Squares of differential operators for a quartic dispersion

(a) On the line, with p = −i d/dx, let H = p⁴ + px²p − 3p² + x⁴. Enclose E₀, the infimum of ⟨H⟩.
(b) As in (a), with H = p⁴ + 3px²p − 3p² + x⁴.
(c) As in (a), with H = p⁴ + 4px²p − 3p² + x⁴.

Bounds are rounded outwards (lower ones down, upper ones up). Gaps and percentages come from the rounded numbers as printed.

(a) H is real, so take ψ real. Products are reduced by parts: ∫fψψ′ = −½∫f′ψ², ∫fψ′ψ″ = −½∫f′ψ′² and ∫fψψ″ = ∫(½f″ψ² − fψ′²).

The squares
  ‖ψ″ − (1/2)x²ψ + (8/5)ψ‖² = ⟨p⁴ + px²p − (16/5)p² + (1/4)x⁴ − (8/5)x² + 39/25⟩
  (3/4)‖x²ψ − (4/15)ψ‖² = ⟨(3/4)x⁴ − (2/5)x² + 4/75⟩
  (1/5)‖ψ′ + 3xψ‖² = ⟨(1/5)p² + (9/5)x² − 3/5⟩
  (1/5)‖xψ‖² = ⟨(1/5)x²⟩
add up to ⟨H + 76/75⟩, so E₀ ≥ −76/75 > −1.014.

Mixing xψ′ into the squares does better:
  ‖ψ″ + x²ψ + (43/25)xψ′ + (32/25)ψ‖² = ⟨p⁴ + (599/625)px²p − (107/25)p² + x⁴ − (13/5)x² + 898/625⟩
  (26/625)‖xψ′ − (1/26)ψ‖² = ⟨(26/625)px²p + 27/16250⟩
  (32/25)‖ψ′ + (45/32)xψ‖² = ⟨(32/25)p² + (81/32)x² − 9/5⟩
  (11/160)‖xψ‖² = ⟨(11/160)x²⟩
These add up to ⟨H − 47/130⟩, so E₀ ≥ 47/130 > 0.361.

The state e^(−3x²/4) has ⟨p⁴⟩ = 27/16, ⟨px²p⟩ = 3/4, ⟨p²⟩ = 3/4 and ⟨x⁴⟩ = 1/3, so E₀ ≤ 27/16 + 3/4 − 9/4 + 1/3 = 25/48 < 0.521.

The state (1 − x²/6)e^(−x²/2) has ⟨p⁴⟩ = 235/164, ⟨px²p⟩ = 131/164, ⟨p²⟩ = 175/246 and ⟨x⁴⟩ = 59/164, so E₀ ≤ 235/164 + 131/164 − 175/82 + 59/164 = 75/164 < 0.458.

So 0.361 ≤ E₀ ≤ 0.458, a gap of 4.4% of the height above the least value of H's Weyl symbol (2.20). Numerically (uncertified) E₀ ≈ 0.4474. On the same scale the lower bounds −1.014 and 0.361 miss it by 66% and 3.9%, and the upper bounds 0.521 and 0.458 by 3.3% and 0.48%.

(b) The squares
  ‖ψ″ − x²ψ + (5/3)ψ‖² = ⟨p⁴ + 2px²p − (10/3)p² + x⁴ − (10/3)x² + 7/9⟩
  ‖xψ′‖² = ⟨px²p⟩
  (1/3)‖ψ′ + 3xψ‖² = ⟨(1/3)p² + 3x² − 1⟩
  (1/3)‖xψ‖² = ⟨(1/3)x²⟩
add up to ⟨H − 2/9⟩, so E₀ ≥ 2/9 > 0.222.

Mixing xψ′ into the squares does better:
  ‖ψ″ + x²ψ + (67/30)xψ′ + (43/30)ψ‖² = ⟨p⁴ + (2689/900)px²p − (51/10)p² + x⁴ − (23/6)x² + 64/75⟩
  (11/900)‖xψ′ − (1/11)ψ‖² = ⟨(11/900)px²p + 1/825⟩
  (21/10)‖ψ′ + (85/63)xψ‖² = ⟨(21/10)p² + (1445/378)x² − 17/6⟩
  (2/189)‖xψ‖² = ⟨(2/189)x²⟩
These add up to ⟨H − 653/330⟩, so E₀ ≥ 653/330 > 1.978.

The state e^(−3x²/4) has ⟨p⁴⟩ = 27/16, ⟨px²p⟩ = 3/4, ⟨p²⟩ = 3/4 and ⟨x⁴⟩ = 1/3, so E₀ ≤ 27/16 + 9/4 − 9/4 + 1/3 = 97/48 < 2.021.

So 1.978 ≤ E₀ ≤ 2.021, a gap of 1.6% of the height above the least value of H's Weyl symbol (2.75). Numerically (uncertified) E₀ ≈ 1.9957. On the same scale the lower bounds 0.222 and 1.978 miss it by 64% and 0.64%, and the upper by 0.92%.

(c) The squares
  ‖ψ″ − x²ψ + (5/3)ψ‖² = ⟨p⁴ + 2px²p − (10/3)p² + x⁴ − (10/3)x² + 7/9⟩
  2‖xψ′‖² = ⟨2px²p⟩
  (1/3)‖ψ′ + 3xψ‖² = ⟨(1/3)p² + 3x² − 1⟩
  (1/3)‖xψ‖² = ⟨(1/3)x²⟩
add up to ⟨H − 2/9⟩, so E₀ ≥ 2/9 > 0.222.

Mixing xψ′ into the squares does better:
  ‖ψ″ + x²ψ + (61/25)xψ′ + (38/25)ψ‖² = ⟨p⁴ + (2471/625)px²p − (137/25)p² + x⁴ − (107/25)x² + 376/625⟩
  (29/625)‖xψ′ + (7/29)ψ‖² = ⟨(29/625)px²p − 154/18125⟩
  (62/25)‖ψ′ + (81/62)xψ‖² = ⟨(62/25)p² + (6561/1550)x² − 81/25⟩
  (73/1550)‖xψ‖² = ⟨(73/1550)x²⟩
These add up to ⟨H − 1919/725⟩, so E₀ ≥ 1919/725 > 2.646.

The state e^(−3x²/4) has ⟨p⁴⟩ = 27/16, ⟨px²p⟩ = 3/4, ⟨p²⟩ = 3/4 and ⟨x⁴⟩ = 1/3, so E₀ ≤ 27/16 + 3 − 9/4 + 1/3 = 133/48 < 2.771.

So 2.646 ≤ E₀ ≤ 2.771, a gap of 4.2% of the height above the least value of H's Weyl symbol (2.96). Numerically (uncertified) E₀ ≈ 2.7088. On the same scale the lower bounds 0.222 and 2.646 miss it by 84% and 2.1%, and the upper by 2.1%.